Raising a lower bound a few Pauli strings at a time: 4 electrons in 3 orbitals of cyclobutanone with its C4–C5 bond stretched to 2.30 Å

Cyclobutanone (C₄H₆O, SMILES O=C1CCC1, with its heavy atoms numbered from the left), with its C4–C5 bond stretched from 1.54 to 2.30 Å. Bond lengths in Å: C2–C5 1.44. We keep 4 electrons in 3 localized RHF/6-31G orbitals, and freeze the other 34. Filled in the mean field: 1 = σ(C2–C5–C4), 2 = p(O). Empty: 3 = σ*(C4–C5).

Let a_p and b_p remove an up and a down electron from orbital p, and E_pq = a_p†a_q + b_p†b_q. Then H = Σ h_pq E_pq + ½ Σ (pq|rs) (E_pq E_rs − δ_qr E_ps) is defined by these rounded integrals, with h_pq = h_qp and (pq|rs) = (qp|rs) = (rs|pq). Any others are set to zero. That can drop small repulsion integrals, apart from their mean field, which we add to h. With that and the rounding, this H is only a model of the active space. Energies are in millihartree.
h11 = −1260, h22 = −1635, h33 = −950, h12 = −3, h13 = 66, h23 = −15
(11|11) = 410, (11|22) = 221, (11|33) = 405, (22|22) = 734, (22|33) = 202, (33|33) = 466
(13|13) = 131, (23|23) = 3
(11|12) = 5, (11|13) = −22, (11|23) = −12, (22|13) = −22, (22|23) = 31, (33|13) = 41, (33|23) = −15
(12|13) = −8, (13|23) = −2

Number the spin orbitals so that c_p = a_p and c_(p+3) = b_p. The Jordan–Wigner transformation gives each a qubit, with c_j = Z_1⋯Z_(j−1)(X_j + iY_j)/2, so that its occupation is (1 − Z_j)/2. Then H is the average of this sum and its image under the exchange of up and down, j ↔ j + 3:
−2681.5 + 494.5 Z1 + 846.5 Z2 + 177 Z3 + 0.5 Y1Y2 + 0.5 X1X2 − 15 Y2Y3 − 15 X2X3 + 110.5 Z1Z2 + 137 Z1Z3 + 102.5 Z1Z4 + 110.5 Z1Z5 + 202.5 Z1Z6 + 11 Y1Y3 + 11 X1X3 + 99.5 Z2Z3 + 183.5 Z2Z5 + 101 Z2Z6 + 116.5 Z3Z6 + 53.5 Y1Z2Y3 + 53.5 X1Z2X3 + 2 Z1Y2Y3 + 2 Z1X2X3 − 2.5 Y1Y2Z4 − 2.5 X1X2Z4 + 6 Z1Y5Y6 + 6 Z1X5X6 − Y1Y2Z3 − X1X2Z3 − 15.5 Y2Y3Z5 − 15.5 X2X3Z5 + 7.5 Y2Y3Z6 + 7.5 X2X3Z6 + 11 Y1Z2Y3Z4 + 11 X1Z2X3Z4 + 11 Y1Z2Y3Z5 − 20.5 Y1Z2Y3Z6 + 11 X1Z2X3Z5 − 20.5 X1Z2X3Z6 + 0.75 Y2Y3Y5Y6 + 1.5 Y2Y3X5X6 + 0.75 X2X3X5X6 − 4 Y1Z2Y3Y4Y5 − 4 X1Z2X3Y4Y5 − 4 Y1Z2Y3X4X5 − Y1Z2Y3Y5Y6 − Y1Z2Y3X5X6 − 4 X1Z2X3X4X5 − X1Z2X3Y5Y6 − X1Z2X3X5X6 + 32.75 Y1Z2Y3Y4Z5Y6 + 65.5 Y1Z2Y3X4Z5X6 + 32.75 X1Z2X3X4Z5X6

E₀ is the lowest energy of this finite-basis H for N↑ = 2 up and N↓ = 2 down electrons. ⟨H⟩ is linear in the moments, the expectation values of Pauli strings. As H is real, we can take the state to be real. Then strings with an odd number of Y's have moment zero, and so do those that change N↑ by an odd number. We also average the state over the exchange, so that images have the same moment. Minimizing ⟨H⟩ over all values of the moments that meet a chosen set of necessary conditions is a semidefinite program, and gives a lower bound (the moment or sum-of-squares hierarchy, or bootstrap).

The conditions that we impose are:
- Box bounds: every moment is within ±1.
- The square O†O has ⟨O†O⟩ ≥ 0 for every real combination O of the operators in a chosen basis, so that their moment matrix ⟨A†B⟩ is positive semidefinite. The basis can hold 1 and any string that is quadratic in the fermions: a single Z, or X or Y on each of two qubits with Z's between them, times i if it has one Y. The matrix has two blocks: mixed, for those that change N↑ by one, and same-spin, for the others. A moment enters the program when it first appears in H or in a condition, so a larger basis can bring new unknowns. So we test a candidate on the known part of its matrix, leaving out the operators whose products with it are new moments.
- Sum rules: ⟨(2N↑ − 4)P⟩ = ⟨(2N↓ − 4)P⟩ = 0 for every operator P that the basis can hold, where 2N↑ = 3 − Z1 − Z2 − Z3 and 2N↓ = 3 − Z4 − Z5 − Z6.

This H is small enough to diagonalize, so we do that first. To make a trial state, we take the main kets of the exact lowest state, and optimize and round their amplitudes. This trial state, which we don't normalize, gives an upper bound. Its kets give the qubits in order, with Z = 1 on 0 and Z = −1 on 1.
ψ = 100|110110⟩ − 22|011011⟩ − 3|011110⟩ − 3|110011⟩
Its energy is U ≈ −3790.416, and its correlation energy, counted from its first ket, is 28. By the gap we mean U minus the lower bound, and by a gain or loss a rise or fall of the lower bound. We also use E₀ to judge our progress and decide when to stop.

We start with these operators in the basis:
Block same-spin: 1, Z1, Z2, Z3, Z4, Z5, Z6
The bound is then −4142.

At each step we look for single operators or small groups that would rule out the current minimizer, and shortlist them, mainly by cheap estimates that use ψ. We try each candidate by solving again, and keep the one that raises the bound most per operator. Those that we show or work through are picked afterwards: the winner, and a sample that favours large gains and violations. Choices are made before rounding, and ties or very near ties are broken arbitrarily. Gains, losses and computed bounds follow from the rounded gaps, so a very small gain or loss shows as zero. Moments, matrix entries, weights and other diagnostics are each rounded from unrounded values, so they can disagree in the last digits, or show as zero when small. Numbers are computed in floating point unless they are called proved. Proved bounds are rounded outwards, and the windows between them come from the printed numbers, as do percentages. By the minimizer we mean the optimal moments, taken near their analytic centre if they aren't unique.

In tables, O combines the new operators, and perhaps some already in the basis, so that its square has a negative average at the minimizer.

Steps 1 to 5, showing only what we keep:
step | gap | add | O | ⟨O†O⟩ | in ψ | gain
1 | 352 | Y1Z2Y3 | Y1Z2Y3 − Z6 + 1 | −3.0 | 1.1 | 87
2 | 264.7 | X2X3 | Z1 + X2X3 + Z6 | −3.0 | 1.0 | 70.5
3 | 194.2 | X4Z5X6 | Z3 − X4Z5X6 − 0.7 Y1Z2Y3 − 0.7 | −2.2 | 1.1 | 36.1
4 | 158.1 | iX1Z2Y3 | Y1Z2Y3 + 0.7 iX1Z2Y3 + 0.7 X4Z5X6 | −0.77 | 0.13 | 59.0
5 | 99.1 | Y4Z5Y6 | Y4Z5Y6 − 0.9 X2X3 − 0.9 X4Z5X6 | −1.9 | 0.82 | 23.8

The dual solution is a certificate: it writes ⟨H⟩ as the bound plus nonnegative terms, such as weighted squares. A term's slack is its value in ψ, so the slacks add up to the gap and show where the bound, or ψ, falls short. In a tight certificate, an operator's square can therefore have a large weight only if the operator nearly annihilates ψ. A certificate's split into squares isn't unique, so squares that we quote in different places can come from different splits.

Step 6. The gap is 75.3. We try 24 candidates, and show 7.
Terms with most slack, taking at most one from each block: 21(1 − ⟨Y2Y3Z5⟩) has 21; 33(1 + ⟨X1Z2X3X4Z5X6⟩) has 19.
(a) The minimizer has ⟨X1Z2X3X4Z5X6⟩ = −1 (−0.42 in ψ; coefficient 32.75 in ⟨H⟩, counting every term with this moment) and ⟨Z3⟩ = 0.90. For O = X1Z2X3 + 0.7 iX1Z2Y3 + 0.7 X4Z5X6,
⟨O†O⟩ = 1.98 − 1.4⟨Z3⟩ + 1.4⟨X1Z2X3X4Z5X6⟩ = 1.98 − 1.26 − 1.40 = −0.68, against 0.13 in ψ.
Adding X1Z2X3 would constrain ⟨X1Z2X3X4Z5X6⟩, whose box-bound term has slack 19. It gains 19.1.
(b) The minimizer has ⟨X1Z2X3Y5Y6⟩ = 1 (0.00 in ψ; coefficient −1 in ⟨H⟩), ⟨Y2Y3Z5⟩ = 1 (0.00 in ψ; coefficient −15.5 in ⟨H⟩), ⟨X1X3⟩ = −0.01, ⟨Z2Z3⟩ = −0.93, ⟨X2X3Z5⟩ = −0.04 and ⟨X1Z2X3X5X6⟩ = 0.18. For O = Y2Y3 − 0.6 X4Z5X6 − 0.6 Z5 − 0.5 X2X3,
⟨O†O⟩ = 1.97 − 1.2⟨X1Z2X3Y5Y6⟩ − 1.2⟨Y2Y3Z5⟩ + ⟨Z2Z3⟩ + 0.72⟨X1X3⟩ + 0.6⟨X1Z2X3X5X6⟩ + 0.6⟨X2X3Z5⟩ = 1.97 (diagonal) − 3.25 (cross terms) = −1.28, against 1.0 in ψ.
Adding Y2Y3 would constrain ⟨Y2Y3Z5⟩, ⟨Y2Y3Z6⟩, ⟨Y1Z2Y3Y5Y6⟩ and ⟨X1Z2X3Y5Y6⟩, whose box-bound terms have slack 21 + 2 + 1 + 1 = 25. It gains 13.6.
Gains from other candidates: X1X2 → 9.4; X1Z2X3, Y4Y5 and X4X5 → 39.2; Y4Y5 → 6.1; Y5Y6 → 13.0; iY1Z2Z3Z4X5, Y1Z2Z3Z4Y5 and iX3Y4 → 3.0.
We keep X1Z2X3. The new certificate has X1Z2X3 in the square of iX1Z2Y3 + 0.73 Y1Z2Y3 + 0.46 X4Z5X6 + 0.41 X1Z2X3 + …, with weight 86, and its cross terms with X1Z2X3 supply all of the coefficient 32.75 of ⟨X1Z2X3X4Z5X6⟩ in ⟨H⟩.

Step 7. The gap is 56.2. We try 23 candidates, and show 6.
Terms with most slack: 21(1 − ⟨Y2Y3Z5⟩) has 21; the square of iX1Z2Y3 + 0.74 Y1Z2Y3 − 0.71 Z3 + 0.77 + … with weight 38 has 5.
(a) The minimizer has ⟨Y1Z2Y3Y5Y6⟩ = 1 (0.00 in ψ; coefficient −1 in ⟨H⟩), ⟨Y2Y3Z5⟩ = 1 (0.00 in ψ; coefficient −15.5 in ⟨H⟩), ⟨Y2Y3X5X6⟩ = −1 (0.00 in ψ; coefficient 1.5 in ⟨H⟩), ⟨Y1Y3⟩ = −0.01 and ⟨Y1Y2Z3⟩ = 0.02. For O = Y5Y6 − 0.6 Y1Z2Y3 − 0.6 Z2 + 0.6 X2X3,
⟨O†O⟩ = 2.08 − 1.2⟨Y1Z2Y3Y5Y6⟩ − 1.2⟨Y2Y3Z5⟩ + 1.2⟨Y2Y3X5X6⟩ + 0.72⟨Y1Y3⟩ − 0.72⟨Y1Y2Z3⟩ = 2.08 − 1.20 − 1.20 − 1.20 − 0.01 − 0.01 = −1.54, against 2.0 in ψ.
Adding Y5Y6 would constrain ⟨Y2Y3Z5⟩, ⟨Y2Y3X5X6⟩, ⟨Y2Y3Z6⟩, ⟨Y1Z2Y3Y5Y6⟩ and ⟨X1Z2X3Y5Y6⟩, whose box-bound terms have slack 21 + 2 + 2 + 1 + 1 = 27. It gains 13.9.
(b) The minimizer has ⟨X1Z2X3Y4Y5⟩ = 1 (0.00 in ψ; coefficient −4 in ⟨H⟩) and ⟨Z2⟩ = −0.98. For O = Y3Z4Y5 + 0.7 X1Z2Z3X4 + 0.7 iY3Z4X5,
⟨O†O⟩ = 1.98 − 1.4⟨X1Z2X3Y4Y5⟩ + 1.4⟨Z2⟩ = 1.98 − 1.40 − 1.37 = −0.79, against 0.58 in ψ.
Adding X1Z2Z3X4, iY3Z4X5 and Y3Z4Y5 would constrain ⟨X1Z2X3Y4Y5⟩, whose box-bound term has slack 4. They gain 3.1.
Gains from other candidates: Y1Y2 → 9.4; Y2Y3 → 13.6; Y4Y5 and X4X5 → 20.1; X5X6 → 1.3.
We keep Y5Y6. The new certificate has Y5Y6 in the square of Z3 + 0.93 Z1 + 0.92 Z6 + 0.1 Y5Y6 − 0.04 Y1Z2Y3 + …, with weight 116, and its cross terms with Y5Y6 supply all of the coefficient −1 of ⟨Y1Z2Y3Y5Y6⟩ in ⟨H⟩.

Step 8. The gap is 42.3. We try 23 candidates, and show 10.
The off-diagonal moments that lower the minimizer's energy most, relative to ψ, are ⟨Y2Y3Z5⟩ = 0.71 (0.00 in ψ; coefficient −15.5 in ⟨H⟩), ⟨X2X3Z5⟩ = 0.71 (0.00 in ψ; coefficient −15.5 in ⟨H⟩), ⟨Y2Y3Z6⟩ = −0.63 (0.00 in ψ; coefficient 7.5 in ⟨H⟩) and ⟨X2X3Z6⟩ = −0.63 (0.00 in ψ; coefficient 7.5 in ⟨H⟩).
The minimizer has ⟨Y1Z2Y3X4X5⟩ = 1 (0.00 in ψ; coefficient −4 in ⟨H⟩) and ⟨Z2⟩ = −0.92. For O = X3Z4X5 + 0.7 Y1Z2Z3Y4 − 0.7 iX3Z4Y5,
⟨O†O⟩ = 1.98 − 1.4⟨Y1Z2Y3X4X5⟩ + 1.4⟨Z2⟩ = 1.98 − 1.40 − 1.29 = −0.71, against 0.58 in ψ.
Adding Y1Z2Z3Y4, X3Z4X5 and iX3Z4Y5 would constrain ⟨Y1Z2Y3X4X5⟩, whose box-bound term has slack 4.0. They gain 2.4.
Other candidates:
add | O | ⟨O†O⟩ | in ψ | gain
iY1X2 | X1Z2X3 + 0.9 iX1Z2Y3 + 0.5 X4Z5X6 + 0.3 iY1X2 | −0.067 | 0.10 | 1.3
Y1Y2 | Z4 − 0.9 Y1Y2 − 0.8 Z5 | −1.4 | 1.0 | 11.8
iY1Z2X3 | X1Z2X3 − 0.9 iY1Z2X3 + 0.5 X4Z5X6 | −0.089 | 0.012 | 2.0
iY2X3 | X2X3 − 0.9 iY2X3 + 0.9 Y5Y6 − 0.7 Z2 | −1.2 | 1.3 | 12.0
Y4Y5 | Z1 − 0.9 Y4Y5 − 0.8 Z2 | −1.4 | 1.0 | 12.1
Y4Y5, X4X5 | Y4Y5 + X4X5 − 0.8 Z1 − 0.8 Y1Z2Y3 | −4.8 | 1.5 | 22.5
X4X5 | Z1 − 0.9 X4X5 − 0.8 Z2 | −1.4 | 1.0 | 10.3
iY5X6 | Y5Y6 + 0.9 X2X3 − 0.8 iY5X6 − 0.7 Z5 | −1.0 | 1.5 | 11.3
iY1Z2Z3Z4X5, Y1Z2Z3Z4Y5, iX3Y4 | iY1Z2Z3Z4X5 + 0.7 Y1Z2Z3Z4Y5 − 0.7 iX3Y4 | −0.71 | 0.58 | 2.4
We keep Y4Y5.

Step 9. The gap is 30.2. We try 23 candidates, and show 11.
(a) The minimizer has ⟨Y2Y3X5X6⟩ = −0.72 (0.00 in ψ; coefficient 1.5 in ⟨H⟩), ⟨X2X3Z5⟩ = 0.69 (0.00 in ψ; coefficient −15.5 in ⟨H⟩), ⟨Y2Y3⟩ = −0.37 (0.00 in ψ; coefficient −15 in ⟨H⟩) and ⟨Z2⟩ = −0.93. For O = Y5Y6 + 0.8 X2X3 + 0.8 iX5Y6 − 0.6 Z5,
⟨O†O⟩ = 2.64 + 1.6⟨Y2Y3X5X6⟩ + 1.6⟨Z2⟩ − 0.96⟨X2X3Z5⟩ + 0.96⟨Y2Y3⟩ = 2.64 − 1.15 − 1.49 − 0.66 − 0.36 = −1.02, against 1.0 in ψ.
Adding iX5Y6 would bring in the new moment ⟨X1Z2Y3X5Y6⟩. It gains 10.0.
(b) The minimizer has ⟨X1X2Z4⟩ = 1 (0.00 in ψ; coefficient −2.5 in ⟨H⟩), ⟨X1X2Z5⟩ = −0.50 (0.00 in ψ; coefficient 0 in ⟨H⟩) and ⟨Z1Z2⟩ = 0.82. For O = Z1 − 0.9 X4X5 − 0.8 Z2,
⟨O†O⟩ = 2.45 − 1.8⟨X1X2Z4⟩ − 1.6⟨Z1Z2⟩ + 1.44⟨X1X2Z5⟩ = 2.45 − 1.80 − 1.31 − 0.72 = −1.38, against 1.0 in ψ.
Adding X4X5 would bring in the new moment ⟨X1X2X5X6⟩. It gains 10.4.
Gains from other candidates: X1X2 → 10.0; iY2X3 → 10.3; Y2Y3 and iX2Y3 → 11.9; iX2Y3 → 9.6; iY4X5 → 0.5; iY5X6 → 9.5; iY5X6 and X5X6 → 11.9; iY1Z2Z3Z4X5, Y1Z2Z3Z4Y5 and iX3Y4 → 2.5; X1Z2Z3Z4Z5X6, Y2Z3Y4 and iX2Z3Y4 → 2.5.
We keep X4X5. The new certificate has X4X5 in the square of Y4Z5Y6 + 0.7 iX1Z2Y3 − 0.6 X4Z5X6 + 0.41 Y1Z2Y3 − 0.27 X4X5 + …, with weight 19, and its cross terms with X4X5 supply all of the coefficient −4 of ⟨Y1Z2Y3X4X5⟩ in ⟨H⟩.

If a square averages to −v at the minimizer, forcing it up to zero should raise the bound by about kv²/2, where k is its stiffness. A new operator often gains more than that, since it allows other squares too. One extra solve gives the stiffness of every square: 1/k = gᵀ(∇²Φ)⁻¹g, where g is the gradient of that average with respect to the independent moments, and Φ = −μ Σ log det is the interior-point solver's barrier, summed over the blocks and scalar inequalities, at the central path's point with μ = gap/200. These estimates can be a poor guide, so we leave them out at steps where box bounds account for much of the gap.

Step 10. The gap is 19.77. We try 23 candidates, and show 7.
(a) The minimizer has ⟨X2X3Z5⟩ = 0.68 (0.00 in ψ; coefficient −15.5 in ⟨H⟩) and ⟨Z2⟩ = −0.93. For O = iX2Z3Z4Y5 − 0.8 X2Z3Z4X5 + 0.6 iY2Z3Z4Z5X6,
⟨O†O⟩ = 2 + 1.6⟨Z2⟩ − 1.2⟨X2X3Z5⟩ = 2.00 − 1.49 − 0.82 = −0.31, against 0.40 in ψ.
Adding iY2Z3Z4Z5X6, X2Z3Z4X5 and iX2Z3Z4Y5 would give the enlarged matrix the lowest eigenvalue −0.15, whose eigenvector's square has stiffness 720, which suggests a gain of 8.1. They gain 4.55.
(b) The minimizer has ⟨Y2Y3X5X6⟩ = −0.67 (0.00 in ψ; coefficient 1.5 in ⟨H⟩), ⟨Y2Y3Z5⟩ = 0.68 (0.00 in ψ; coefficient −15.5 in ⟨H⟩) and ⟨X2X3⟩ = −0.36 (0.00 in ψ; coefficient −15 in ⟨H⟩). For O = X2X3 − 0.9 iY2X3 + 0.8 Y5Y6 − 0.6 Z2,
⟨O†O⟩ = 2.81 + 1.8⟨Z2⟩ + 1.6⟨Y2Y3X5X6⟩ + 1.08⟨X2X3⟩ − 0.96⟨Y2Y3Z5⟩ = 2.81 − 1.67 − 1.07 − 0.39 − 0.65 = −0.97, against 1.0 in ψ.
Adding iY2X3 would give eigenvalue −0.41 and stiffness 120, so we expect 10. It gains 10.61.
Gains from other candidates: iX2Y3 → 9.91; iY4Z5X6 → 1.40; X5X6 → 0.35; iX5Y6 → 10.25; iY2Z3Z4X5, Y2Z3Z4Y5 and X2Z3Z4Z5X6 → 4.55.
We keep iY2X3. The new certificate has iY2X3 in the square of Z3 + 0.92 Z1 + 0.9 Z6 − 0.26 iY2X3 + …, with weight 68.

Step 11. The gap is 9.16. We try 23 candidates, and show 8.
Terms with most slack: the square of iX1Z2Y3 − 0.79 Z3 + 0.72 Y1Z2Y3 + 0.78 + … with weight 36 has 5.3.
(a) The minimizer has ⟨Y2Y3Y5Y6⟩ = −1 (0.00 in ψ; coefficient 0.75 in ⟨H⟩), ⟨Z2Z3⟩ = −0.88 and ⟨Y2Y3X5X6⟩ = 0.17. For O = Y2Y3 + 0.8 Y5Y6 − 0.7 X2X3,
⟨O†O⟩ = 2.13 + 1.6⟨Y2Y3Y5Y6⟩ + 1.4⟨Z2Z3⟩ − 1.12⟨Y2Y3X5X6⟩ = 2.13 − 1.60 − 1.23 − 0.19 = −0.89, against 0.86 in ψ.
Adding Y2Y3 would bring in the new moments ⟨Y1Y2Y5Y6⟩ and ⟨X1X2Y5Y6⟩, and give eigenvalue −0.47 and stiffness 19, so we expect 2.1. It gains 1.97.
(b) The minimizer has ⟨Y2Y3Z5⟩ = 0.198 (0.00 in ψ; coefficient −15.5 in ⟨H⟩), ⟨Z2⟩ = −0.972, ⟨Z3⟩ = 0.855 and ⟨Y2Y3⟩ = −0.047. For O = Z2 − 0.5 Y5Y6 + 0.4 iY5X6 + 0.9,
⟨O†O⟩ = 2.22 − ⟨Y2Y3Z5⟩ + 1.8⟨Z2⟩ − 0.4⟨Z3⟩ − 0.9⟨Y2Y3⟩ = 2.220 − 0.198 − 1.750 − 0.342 + 0.042 = −0.028, against 0.058 in ψ.
Adding iY5X6 would bring in the new moments ⟨X1Z2Y3Y5X6⟩ and ⟨Y2X3Y5X6⟩, and give eigenvalue −0.045 and stiffness 390, so we expect 0.39. It gains 1.21.
Gains from other candidates: Y2Y3 and X5X6 → 2.59; X5X6 → 1.70; iY2Z3Z4X5, X2Z3Z4X5 and iX3Z4Z5Y6 → 0.57; iY2Z3Z4Z5X6, X2Z3Z4Z5X6 and Y3Z4Y5 → 0.57; Y2Z3Z4Z5Y6, iX2Z3Z4Z5Y6 and X3Z4X5 → 0.57; X2Z3Z4X5, iX2Z3Z4Y5 and iY3Z4Z5X6 → 0.57.
We keep Y2Y3.

Step 12. The gap is 7.19. We try 24 candidates, and show 7.
(a) The minimizer has ⟨X2X3X5X6⟩ = −1 (0.00 in ψ; coefficient 0.75 in ⟨H⟩) and ⟨Z2⟩ = −0.98. For O = iX2Z3Z4Y5 − 0.7 X2Z3Z4X5 + 0.7 iY3Z4Z5X6,
⟨O†O⟩ = 1.98 + 1.4⟨Z2⟩ + 1.4⟨X2X3X5X6⟩ = 1.98 − 1.37 − 1.40 = −0.79, against 0.58 in ψ.
Adding X2Z3Z4X5, iX2Z3Z4Y5 and iY3Z4Z5X6 would give eigenvalue −0.40 and stiffness 32, so we expect 2.6. They gain 0.58.
(b) For O = X2X3 − 0.7 iY2X3 + 0.7 X5X6,
⟨O†O⟩ = 1.98 + 1.4⟨Z2⟩ + 1.4⟨X2X3X5X6⟩ = 1.98 − 1.37 − 1.40 = −0.79, against 0.58 in ψ.
Adding X5X6 would give eigenvalue −0.53 and stiffness 10, so we expect 1.4. It gains 0.62.
Gains from other candidates: iX5Y6 → 0.16; Y2Z3Z4Z5Y6, iX2Z3Z4Z5Y6 and X3Z4X5 → 0.00; iX2Z3Z4Y5, iY3Z4Z5X6 and Y3Z4Z5Y6 → 0.36; iX2Z3Z4Y5, iY3Z4Z5X6 and X3Z4Z5X6 → 0.36; X2Z3Z4Z5X6, iY3Z4X5 and Y3Z4Y5 → 0.58.
We keep X5X6. The new certificate has X5X6 in the square of Z3 + Z6 + 0.96 Z1 − 0.19 X2X3 − 0.1 X5X6 + …, with weight 19, and its cross terms with X5X6 supply all of the coefficient 0.75 of ⟨X2X3X5X6⟩ in ⟨H⟩.

Step 13. The gap is 6.57. We try 22 candidates, and show 9.
Terms with most slack: the square of iX1Z2Y3 + 0.72 Y1Z2Y3 − 0.58 Z6 + 0.77 + … with weight 38 has 5.2.
(a) The minimizer has ⟨Y2Y3Y5Y6⟩ = −0.39 (0.00 in ψ; coefficient 0.75 in ⟨H⟩) and ⟨Z2⟩ = −0.972. For O = iY2Z3Z4X5 − 0.9 X2Z3Z4X5 + 0.4 iX3Z4Z5Y6,
⟨O†O⟩ = 1.97 + 1.8⟨Z2⟩ + 0.8⟨Y2Y3Y5Y6⟩ = 1.970 − 1.750 − 0.312 = −0.092, against 0.17 in ψ.
Adding iY2Z3Z4X5, X2Z3Z4X5 and iX3Z4Z5Y6 would give eigenvalue −0.050 and stiffness 10, so we expect 0.01. They gain 0.01. The new minimizer satisfies this square mainly by moving ⟨Y2Y3Y5Y6⟩ from −0.39 to −0.23.
(b) For O = Y2Y3 + 0.9 iX2Y3 + 0.4 Y5Y6,
⟨O†O⟩ = 1.97 + 1.8⟨Z2⟩ + 0.8⟨Y2Y3Y5Y6⟩ = 1.970 − 1.750 − 0.312 = −0.092, against 0.17 in ψ.
Adding iX2Y3 would give eigenvalue −0.081 and stiffness 4.5, so we expect 0.01. It gains 0.13.
Gains from other candidates: iY1Z2X3 → 0.48; X1X2 and iX1Y2 → 0.01; iX4Y5 → 0.00; iX4Z5Y6 → 0.02; iX5Y6 → 0.13; iY2Z3Z4X5, Y2Z3Z4Y5 and iX3Z4Z5Y6 → 0.01; Y2Z3Z4Z5Y6, iX2Z3Z4Z5Y6 and X3Z4X5 → 0.01.
We keep iY1Z2X3. To see why iY1Z2X3 and X1Z2X3 go together, note that iY1Z2X3|110110⟩ = X1Z2X3|110110⟩. So this ket of ψ is annihilated by iY1Z2X3 − X1Z2X3. Its square averages to 0.19 in ψ, against 1.0 for iY1Z2X3 alone. The new certificate has iY1Z2X3 in the square of X1Z2X3 − 0.98 iY1Z2X3 − 0.73 iX1Z2Y3 − 0.71 Y1Z2Y3 + …, with weight 213.

Step 14. The gap is 6.09. We try 19 candidates, and show 4.
Off the diagonal, the energy is lowered most by ⟨Y1Z2Y3X4Z5X6⟩ = −0.48 (−0.42 in ψ; coefficient 65.5 in ⟨H⟩), ⟨Y1Z2Y3Y4Z5Y6⟩ = −0.48 (−0.42 in ψ; coefficient 32.75 in ⟨H⟩) and ⟨X1Z2X3X4Z5X6⟩ = −0.48 (−0.42 in ψ; coefficient 32.75 in ⟨H⟩).
Gains from some candidates: iX2Y3 → 0.16; iX5Y6 → 0.16; iY2Z3Z4X5, Y2Z3Z4Y5 and iX3Z4Z5Y6 → 0.02; Y2Z3Z4Z5Y6, X3Z4X5 and iX3Z4Y5 → 0.02.
A larger group can help where its members can't. So when progress is slow, we may also add many of a block's operators at once, and repeatedly drop those that the certificate needs least. Of the groups along the way that are small enough for one step (never over 14) and keep over 15% of the gain that the pruning starts with, we take the one that gains most per operator. Blocks that lack fewer than four operators are left out. A dash means that the operators added gain too little to be worth pruning, or that pruning left no such group.
block | missing operators | gain from all | group left by pruning | its gain | per operator
same-spin | 11 | 0.18 | – | – | –
mixed | 36 | 6.05 | Y1Z2Z3Z4Z5Y6, iY3X4, X3X4, iX3Y4 | 4.03 | 1.01
We keep Y1Z2Z3Z4Z5Y6, iY3X4, X3X4 and iX3Y4.

Step 15. The gap is 2.060. We try 33 candidates, and show 9.
Terms with most slack: the square of X1Z2X3 − 0.93 iY1Z2X3 − 0.7 Z3 − 0.7 Z6 + … with weight 42 has 1.1.
Off the diagonal, the energy is lowered most by ⟨Y1Z2Y3⟩ = 0.032 (0.045 in ψ; coefficient 53.5 in ⟨H⟩), ⟨X1Z2X3⟩ = 0.032 (0.045 in ψ; coefficient 53.5 in ⟨H⟩) and ⟨Y1Z2Y3Z6⟩ = 0.095 (0.070 in ψ; coefficient −20.5 in ⟨H⟩).
add | lowest eigenvector of the enlarged matrix | eigenvalue −v | eigenvector's square in ψ | k | kv²/2 | gain
iX2Y3 | 0.7 Y2Y3 + 0.5 iX2Y3 + 0.4 Y5Y6 − 0.3 X5X6 + … | −0.073 | 0.062 | 4.2 | 0.011 | 0.129
iY4Z5X6 | 0.5 iY4Z5X6 − 0.4 X4Z5X6 − 0.4 Z1 + 0.3 X4X5 + … | −0.020 | 0.036 | 2300 | 0.46 | 0.378
iX4Z5Y6 | 0.5 iX4Z5Y6 + 0.4 Y4Z5Y6 + 0.4 Z1 − 0.3 Y4Y5 + … | −0.020 | 0.036 | 2200 | 0.44 | 0.378
iY1Z2Z3X4, Y1Z2Z3Y4, iX3Z4Z5Y6 | 0.6 X3X4 + 0.5 iY1Z2Z3X4 + 0.4 Y1Z2Z3Y4 − 0.4 iX3Y4 + … | −0.040 | 0.0003 | 1200 | 1.0 | 1.296
iY1Z2Z3X4, X1Z2Z3X4 | 0.7 X3X4 − 0.5 iX3Y4 − 0.3 Y1Z2Z3Z4Z5Y6 − 0.2 X1Z2Z3X4 + … | −0.012 | 0.0034 | 11000 | 0.79 | 1.015
iY1Z2Z3X4, X1Z2Z3X4, Y3Z4Z5Y6 | 0.6 X3X4 − 0.4 iX3Y4 − 0.4 X1Z2Z3X4 + 0.4 iY1Z2Z3X4 + … | −0.016 | 0.0007 | 10000 | 1.3 | 1.311
Y1Z2Z3Y4, iX1Z2Z3Y4, X3Z4Z5X6 | 0.6 X3X4 + 0.4 Y1Z2Z3Y4 − 0.4 iX3Y4 + 0.4 iX1Z2Z3Y4 + … | −0.013 | 0.0002 | 15000 | 1.3 | 1.239
iY3Z4Z5X6 | 0.8 X3X4 − 0.5 iX3Y4 − 0.3 Y1Z2Z3Z4Z5Y6 − 0.05 iY3Z4Z5X6 + … | −0.0020 | 0.0015 | 150000 | 0.30 | 0.160
X3Z4Z5X6 | 0.8 X3X4 − 0.5 iX3Y4 − 0.3 Y1Z2Z3Z4Z5Y6 + 0.05 X3Z4Z5X6 + … | −0.0021 | 0.00053 | 69000 | 0.15 | 0.146
We keep iY1Z2Z3X4 and X1Z2Z3X4. The new certificate has iY1Z2Z3X4 in the square of X3X4 − 0.78 iX3Y4 − 0.42 Y1Z2Z3Z4Z5Y6 + 0.17 iY1Z2Z3X4 + …, with weight 109, and its cross terms with iY1Z2Z3X4 supply all of the coefficient 53.5 of ⟨Y1Z2Y3⟩ in ⟨H⟩.

Step 16. The gap is 1.045. We try 28 candidates, and show 6.
Terms with most slack: the square of Z1 + 0.99 Z3 + 0.98 Z6 + 0.9 Z4 + … with weight 87 has 0.60.
add | eigenvector | −v | in ψ | k | kv²/2 | gain
iX2Y3 | 0.7 Y2Y3 + 0.5 iX2Y3 + 0.4 Y5Y6 − 0.3 X5X6 + … | −0.064 | 0.061 | 5.5 | 0.011 | 0.119
iY4Z5X6 | 0.5 iY4Z5X6 − 0.4 X4Z5X6 − 0.4 Z1 + 0.4 Z4 + … | −0.0082 | 0.013 | 5100 | 0.17 | 0.151
iX4Z5Y6 | 0.5 iX4Z5Y6 + 0.4 Y4Z5Y6 + 0.4 Z1 − 0.4 Z4 + … | −0.0081 | 0.012 | 4200 | 0.14 | 0.151
iX5Y6 | 0.7 Y5Y6 + 0.5 iX5Y6 + 0.4 Y2Y3 − 0.3 X2X3 + … | −0.064 | 0.055 | 5.9 | 0.012 | 0.119
Y3Z4Z5Y6 | 0.5 X3X4 − 0.5 X1Z2Z3X4 − 0.5 iX3Y4 + 0.2 Y3Z4Z5Y6 + … | −0.0048 | 0.00024 | 18000 | 0.21 | 0.296
iX3Z4Z5Y6 | 0.5 X3X4 + 0.5 iY1Z2Z3X4 − 0.5 X1Z2Z3X4 + 0.2 iX3Z4Z5Y6 + … | −0.0088 | 0.00049 | 4600 | 0.18 | 0.280
We keep Y3Z4Z5Y6.

Step 17. The gap is 0.749. We try 24 candidates, and show 6.
Terms with most slack: the square of Z3 + Z6 + 0.97 Z1 + 0.95 Z4 + … with weight 84 has 0.53.
Off the diagonal, the energy is lowered most by ⟨Y2Y3Z6⟩ = −0.06 (0.00 in ψ; coefficient 7.5 in ⟨H⟩), ⟨Y2Y3Z5⟩ = 0.025 (0.000 in ψ; coefficient −15.5 in ⟨H⟩) and ⟨X2X3Z5⟩ = 0.017 (0.000 in ψ; coefficient −15.5 in ⟨H⟩).
add | eigenvector | −v | in ψ | k | kv²/2 | gain
iY1X2, X1X2, iX1Y2 | 0.6 X1X2 − 0.4 iX1Y2 − 0.4 Z4 + 0.3 Z1 + … | −0.010 | 0.017 | 2.2 | <0.001 | 0.025
iY1X2, iX1Y2 | 0.7 Z1 − 0.4 Z2 + 0.4 Z6 − 0.3 + … | −0.00089 | 0.0095 | 5500 | 0.002 | 0.025
iX2Y3 | 0.7 Y2Y3 + 0.6 iX2Y3 + 0.2 X4X5 + 0.2 Y4Y5 + … | −0.035 | 0.038 | 23 | 0.014 | 0.141
iX5Y6 | 0.6 Y5Y6 + 0.5 iX5Y6 + 0.3 Z4 − 0.2 Z1 + … | −0.027 | 0.028 | 30 | 0.011 | 0.141
iX1Z2Z3Z4Z5Y6, X3Z4Z5X6, iX3Z4Z5Y6 | 0.7 iX3Z4Z5Y6 − 0.3 Y3Z4Z5Y6 + 0.3 X3Z4Z5X6 + 0.3 iY1Z2Z3X4 + … | −0.0017 | 0.00036 | 21000 | 0.030 | 0.081
X3Z4Z5X6, iX3Z4Z5Y6 | 0.7 iX3Z4Z5Y6 + 0.3 X3Z4Z5X6 − 0.3 Y3Z4Z5Y6 + 0.3 X3X4 + … | −0.0019 | 0.00032 | 20000 | 0.036 | 0.053
We keep iX2Y3. Note that iX2Y3|110110⟩ = −Y2Y3|110110⟩. So this ket of ψ is annihilated by iX2Y3 + Y2Y3. Its square averages to 0 in ψ, against 1.0 for iX2Y3 alone. The new certificate has iX2Y3 in the square of Y2Y3 + iX2Y3 + iY2X3 − X2X3 + …, with weight 1212.

Step 18. The gap is 0.608. We try 24 candidates, and show 7.
add | eigenvector | −v | in ψ | k | kv²/2 | gain
iY1X2, iX1Y2 | 0.6 Z1 + 0.4 Z6 − 0.4 Z2 − 0.4 + … | −0.00086 | 0.0051 | 11000 | 0.004 | 0.029
iY4X5 | 0.6 Z1 + 0.4 Z6 − 0.4 Z2 − 0.2 iY4X5 + … | −0.0019 | 0.0020 | 27 | <0.001 | 0.004
iY1Z2Z3Z4X5, X3Z4Z5X6, iX3Z4Z5Y6 | 0.8 iX3Z4Z5Y6 + 0.4 X3Z4Z5X6 − 0.4 Y3Z4Z5Y6 + 0.3 iY1Z2Z3X4 + … | −0.0023 | 0.00083 | 15000 | 0.040 | 0.057
iX1Z2Z3Y4 | 0.7 X1Z2Z3X4 − 0.3 iY1Z2Z3X4 − 0.3 iX1Z2Z3Y4 − 0.3 Y3Z4Z5Y6 + … | −0.0011 | 0.00007 | 19000 | 0.011 | 0.024
X1Z2Z3Z4X5, iX1Z2Z3Z4Y5 | 0.6 X1Z2Z3X4 − 0.6 iY1Z2Z3X4 − 0.3 iX1Z2Z3Z4Y5 + 0.3 X1Z2Z3Z4X5 + … | −0.0040 | 0.00043 | 8.5 | <0.001 | 0.000
iY2Z3Z4X5, X2Z3Z4X5, iX2Z3Z4Y5 | 0.8 X2Z3Z4X5 − 0.4 iY2Z3Z4X5 − 0.4 iX2Z3Z4Y5 − 0.2 Y3Z4Z5Y6 + … | −0.024 | 0.023 | 930 | 0.27 | 0.289
X3Z4Z5X6, iX3Z4Z5Y6 | 0.8 iX3Z4Z5Y6 + 0.4 X3Z4Z5X6 − 0.4 Y3Z4Z5Y6 + 0.3 iY1Z2Z3X4 + … | −0.0020 | 0.00049 | 17000 | 0.034 | 0.050
We keep iY2Z3Z4X5, X2Z3Z4X5 and iX2Z3Z4Y5. Note that iY2Z3Z4X5|110110⟩ = X2Z3Z4X5|110110⟩. So this ket of ψ is annihilated by iY2Z3Z4X5 − X2Z3Z4X5. Its square averages to 0 in ψ, against 1.0 for iY2Z3Z4X5 alone. The new certificate has iY2Z3Z4X5 in the square of X2Z3Z4X5 − 0.51 iY2Z3Z4X5 − 0.51 iX2Z3Z4Y5 − 0.03 Y3Z4Z5Y6 + …, with weight 39.

With 24 operators added, the bound is −3790.735 and the gap is 0.319. We stop here to keep the program small.

Gains from completing one block: same-spin → 0.055; mixed → 0.279.
Putting every allowed operator into the basis would leave a gap of 0.040.

To see which of the first 17 choices still matter, we take each out of the final basis in turn:
operators | gain when added | loss if removed now
Y1Z2Y3 | 87 | 8.82
X2X3 | 70.5 | 1.284
X4Z5X6 | 36.1 | 20.78
iX1Z2Y3 | 59.0 | 0.729
Y4Z5Y6 | 23.8 | 0.352
X1Z2X3 | 19.1 | 29.9
Y5Y6 | 13.9 | 0.732
Y4Y5 | 12.1 | 10.77
X4X5 | 10.4 | 10.76
iY2X3 | 10.61 | 0.244
Y2Y3 | 1.97 | 1.284
X5X6 | 0.62 | 0.732
iY1Z2X3 | 0.48 | 2.196
Y1Z2Z3Z4Z5Y6, iY3X4, X3X4, iX3Y4 | 4.03 | 5.48
iY1Z2Z3X4, X1Z2Z3X4 | 1.015 | 0.936
Y3Z4Z5Y6 | 0.296 | 0.607
iX2Y3 | 0.141 | 0.222

The sum-of-squares certificate for the conditions that we chose, rounded to rational numbers and verified in exact arithmetic, proves E₀ ≥ −3790.735. These are some of its main squares:
weight | operator | slack
94 | Z4 + 0.98 Z6 + 0.93 Z3 + 0.82 Z1 + … | 0.191
78 | X3X4 − 0.75 iX3Y4 − 0.54 X1Z2Z3X4 + 0.48 iY1Z2Z3X4 + … | 0.007
40 | Y1Z2Y3 + 0.96 iX1Z2Y3 + 0.54 Z1 + 0.27 Z3 + … | 0.067
39 | X2Z3Z4X5 − 0.51 iY2Z3Z4X5 − 0.51 iX2Z3Z4Y5 − 0.03 Y3Z4Z5Y6 + … | 0.043
3.8 | Z1 + 0.58 Z3 + 0.43 Z6 − 0.11 Y4Y5 + … | 0.010
1.0 | X1Z2Z3X4 − 0.92 iY1Z2Z3X4 − 0.41 Y3Z4Z5Y6 − 0.15 iY2Z3Z4X5 + … | 0.0001
Note that Z4|110110⟩ = −Z6|110110⟩. So this ket of ψ is annihilated by Z4 + Z6. Its square averages to 0 in ψ, against 1.0 for Z4 alone.

With the trial state, we have proved −3790.735 ≤ E₀ ≤ −3790.416, a window of 0.319, or 1.1% of ψ's correlation energy. Our earlier diagonalization gave E₀ ≈ −3790.456, so the lower bound is off by 0.279 and the upper by 0.040.